Ground state of 25 particles with the logarithmic repulsion −ln r on a ring torus

25 identical classical particles lie on the torus (ρ − 1.25)² + z² = 1 (ρ is the distance from the z axis). Each of the 300 pairs adds v = −ln r, with r the straight-line distance. Enclose the lowest energy E₀ over all configurations.

Bounds are rounded outwards (lower ones down, upper ones up). Gaps come from the printed bounds.

The tangent in r² at r = 3.25 gives v ≥ −0.67866 − 0.047338r² (rounded outwards). All points lie in a ball of squared radius 5.0625, so Σ_pairs r² ≤ 3164.0625, and E₀ ≥ −353.4. A regular 25-gon at ρ = 2.25 has the distances 0.564, 1.119, 1.657, 2.168, 2.645, 3.08, 3.467, 3.799, 4.072, 4.28, 4.42, 4.491. Unrounded, they give v = 0.57270, −0.11253, −0.50474, −0.77376, −0.97268, −1.1251, −1.2434, −1.3349, −1.4041, −1.4539, −1.4862, −1.5021, so E₀ ≤ −283.51.

The best of 600 numerical descents (point group Cs), with its particles grouped by place on the meridian, and with distances and energies from the unrounded positions:
particles | ρ | z | azimuths φ (°) | nearest r | Σv within
12 | 2.05 to 2.13 | 0.47 to 0.6 | 26 58 88 118 148 177 206 235 264 294 323 354 | 0.98 to 1.07 | −64.0571
13 | 2.07 to 2.19 | −0.58 to −0.34 | 0 26 52 78 107 135 163 192 220 249 277 305 334 | 0.98 to 1.05 | −75.6255
Pairs between rows add −153.3310. The total, verified and rounded up, gives E₀ ≤ −293.013.

Let K(x, x′) = Σ_m K_m(s, s′) cos m(φ − φ′), s being the place on the meridian. If each K_m is a positive semidefinite form in a few functions of s, then Σ_ij K, with i = j included, is a sum of squares. Subtracting it and sharing the one-body terms among the pairs gives E₀ ≥ 300 min [v − 2K(x, x′) + W(x) + W(x′)] with W = −K(x, x)/24. With functions adapted to the trial configuration above, a semidefinite program picks K at sampled positions, and the minimum is then bounded rigorously on small cells that cover all positions. Its dual, the relaxed optimum, is a pair distribution that no configuration need have. The table gives its (uncertified) particle count and mean z in zones cut midway between the rows above. Gaps are relative to 25a|v′(a)| = 25.0, with a = 1.04 the median nearest distance.
functions for m = 0, 1, … | relaxed optimum | lower bound | gap | seconds
4 2 2 1 | 4.8 at 0.24, 20.2 at −0.05 | −308.4 | 62% | 6.4
6 4 3 2 1 1 | 12.42 at 0.46, 12.58 at −0.45 | −296.92 | 16% | 6.4
8 7 5 4 3 2 2 1 1 | 12.62 at 0.5, 12.38 at −0.51 | −293.759 | 3.0% | 9.0
12 9 8 7 6 5 4 4 3 2 2 1 | 12.5 at 0.49, 12.5 at −0.49 | −293.119 | 0.42% | 24
13 12 11 10 8 7 7 6 5 4 4 3 2 2 1 | 12.49 at 0.5, 12.51 at −0.5 | −293.106 | 0.37% | 29

Of the best kernel's gap of 0.093 (with shares from unrounded values), 17% is the trial's Σ_ij K, led by m = 0 (5%) and m = 12 (4%). Passing from sampled positions to whole cells loses 56%, and the rest is pairs above the minimum.

In all, −293.106 ≤ E₀ ≤ −293.013, a gap of 0.37% against the tangent's 242%.